Comparing four minima of two electrons on charges 1, 1 and 3/4

Two electrons move in the continuum around fixed charges 1, 1 and 3/4. In atomic units Ĥ has their kinetic energy and all Coulomb energies, including C/R among the centres. E(R) is the lowest level of the symmetry named:
(a) X(1), X(2) and X(3) lie on a line in that order, with spacing R, with charges (1, 1, 3/4): ¹Σ⁺ (totally symmetric) of C∞v
(b) X(1), X(2) and X(3) lie on a line in that order, with spacing R, with charges (1, 3/4, 1): ¹Σg⁺ (totally symmetric) of D∞h
(c) X(1) and X(3) are each a distance R from X(2), at an angle of 90°, with charges (1, 3/4, 1): ¹A₁ of C2v
(d) X(1), X(2) and X(3) form an equilateral triangle of side R, with charges (1, 1, 3/4): ¹A₁ of C2v
How do their minima over R compare?

Bounds are rounded outwards (lower ones down, upper ones up). Differences between minima and their percentages come from the printed bounds.

At sizes chosen from an uncertified scan of each curve, correlated Gaussians give upper bounds. Lower bounds come from Bazley's projection of the repulsion, or from Temple's inequality weighted by the inverse kinetic energy, with Bazley's bound on the next level of the same symmetry. Near each minimum:

curve | C | enclosures of E at sizes R
(a) | (3/4)/1 + 1/1 + (3/4)/2 = 2.125 | [−1.1998230, −1.1998096] at 1.525, [−1.1998474, −1.1998340] at 1.54, [−1.1998251, −1.1998117] at 1.548
(b) | 2·(3/4)/1 + 1/2 = 2 | [−1.15127507, −1.15127375] at 1.469, [−1.15127747, −1.15127630] at 1.47, [−1.15127435, −1.15127316] at 1.484
(c) | 2·(3/4)/1 + 1/1.414 ≈ 2.207 | [−1.21088854, −1.21088558] at 1.4755, [−1.21089494, −1.21089165] at 1.48, [−1.21088831, −1.21088520] at 1.486
(d) | 2·(3/4)/1 + 1/1 = 2.5 | [−1.24517621, −1.24517277] at 1.631, [−1.24518036, −1.24517733] at 1.64, [−1.24517480, −1.24517150] at 1.643

Scaling lengths by R turns R²Ĥ into a kinetic energy plus R times a fixed potential, so R²E is concave and lies above its chords. The chords through those sizes bound the minimum, and chords through further ones, which are not listed, show that E is higher in the rest of the range given. Where that range is open at one end or both, bounds without the electrons' repulsion cover what remains.

curve | sizes solved | range | R at the minimum | minimum | above (d)
(a) | 14 | all R | 1.525 to 1.548 | [−1.199866, −1.1998340] | [0.04531133, 0.0453539] (±0.047%)
(b) | 16 | all R | 1.469 to 1.484 | [−1.1513018, −1.15127630] | [0.09387553, 0.09391160] (±0.019%)
(c) | 14 | all R | 1.4755 to 1.486 | [−1.2108972, −1.21089165] | [0.03428013, 0.03429625] (±0.024%)
(d) | 14 | all R | 1.631 to 1.643 | [−1.2451879, −1.24517733] | —

The minima are ordered (d) < (c) < (a) < (b). At R = 1.64, (d) is at least 0.03428013 below each of the others anywhere in its range. Nothing is proved about other shapes.